The best order of 5 unequal ions on a ring

5 classical particles move on a circle of radius 1: 3 of kind A (charge q = 2), 1 of kind B (charge q = 3) and 1 of kind C (charge q = 9). A pair at chord distance r adds qq′/r. Find the order in the ground state, and enclose its energy E₀.

Bounds, including the cost of other orders, are rounded outwards (lower ones down, upper ones up), and the closest rival's energy down and its slack up. Percentages come from the printed bounds.

Clusters first. Each pair is best off diametrically opposite, which gives AA 3 × 2, AB 3 × 3, AC 3 × 9, BC 1 × 13.5. So E₀ ≥ 55.5. The sum of a triple's three such pair energies has the minimum (certified as below) AAA 6.928 (×1), AAB 9.206 (×3), AAC 22.265 (×3), ABC 28.524 (×3). Each pair lies in 3 triples, and dividing the total by 3 gives E₀ ≥ 62.30. The 5 clusters of 4, divided by 3, give 67.74.

In a fixed cyclic order a pair's angle θ stays between 0 and 2π, and with r = 2 sin(θ/2) its energy has a second derivative of at least (1/8)qq′. Under shifts δ with Σqδ = 0, the pairs' Taylor terms ½ × (1/8)qq′(δ − δ′)² add up to (9/8)Σqδ², as Σq = 18. So trial angles with net torques G (per radian) bound their whole order by E ≥ E_trial − Σ (2/9)G²/q. Take AABAC at 0, 53, 112, 173, 267 degrees. For each later particle, a row gives the distance, the pair energy and the torque on that particle, each calculated from the angles.
A₁ | 0.892, 4.4823, 4.495 | 1.658, 3.6187, 1.22 | 1.996, 2.0037, 0.061 | 1.451, 12.4074, −5.887
A₂ | 0.985, 6.0923, 5.384 | 1.732, 2.3094, 0.667 | 1.913, 9.4112, −1.439
B₃ | 1.015, 5.9109, 5.017 | 1.953, 13.8278, 1.533
A₄ | 1.463, 12.3059, 5.738
particle | G | slack
A₁ | 0.111 | 0.00137
A₂ | −0.117 | 0.00152
B₃ | 0.054 | 0.000216
A₄ | 0.007 | 5.44×10⁻⁶
C₅ | −0.055 | 7.47×10⁻⁵
The rows' pair energies sum to 22.5121 + 17.8129 + 19.7387 + 12.3059. The minimum for AABAC is therefore in [72.3664, 72.3697].

trial for AABAC | lower | upper | gap/E₀
equal spacing | 62 | 76 | 19%
equilibrium rounded to 5° | 71.81 | 72.47 | 0.91%
equilibrium rounded to 1° | 72.3664 | 72.3697 | 0.0046%
equilibrium rounded to 0.1° | 72.36909 | 72.36925 | 0.00022%
Measured from the final upper bound, the cluster bounds leave 23%, 14% and 6.4%.

The closest rival, AAABC, taken at 0, 52, 103, 163, 267, has the torques −0.033, 0.044, 0.051, −0.019, −0.044, so it can't go below its energy less its slack, 72.501 − 0.001 = 72.5. Certifying all 2 orders (up to rotation and reflection) at their equilibria, in interval arithmetic, took under 0.01 s.
rank | order | spacings, each to the nearest degree | E, at least
1 | AABAC | 53, 59, 61, 94, 93 | 72.36921
2 | AAABC | 52, 51, 60, 104, 93 | 72.501
The first equilibrium's energy is at most 72.36922. So 72.36921 ≤ E₀ ≤ 72.36922, and the ground state is AABAC. Any inequivalent order costs at least 0.13 more, about 0.18% of E₀.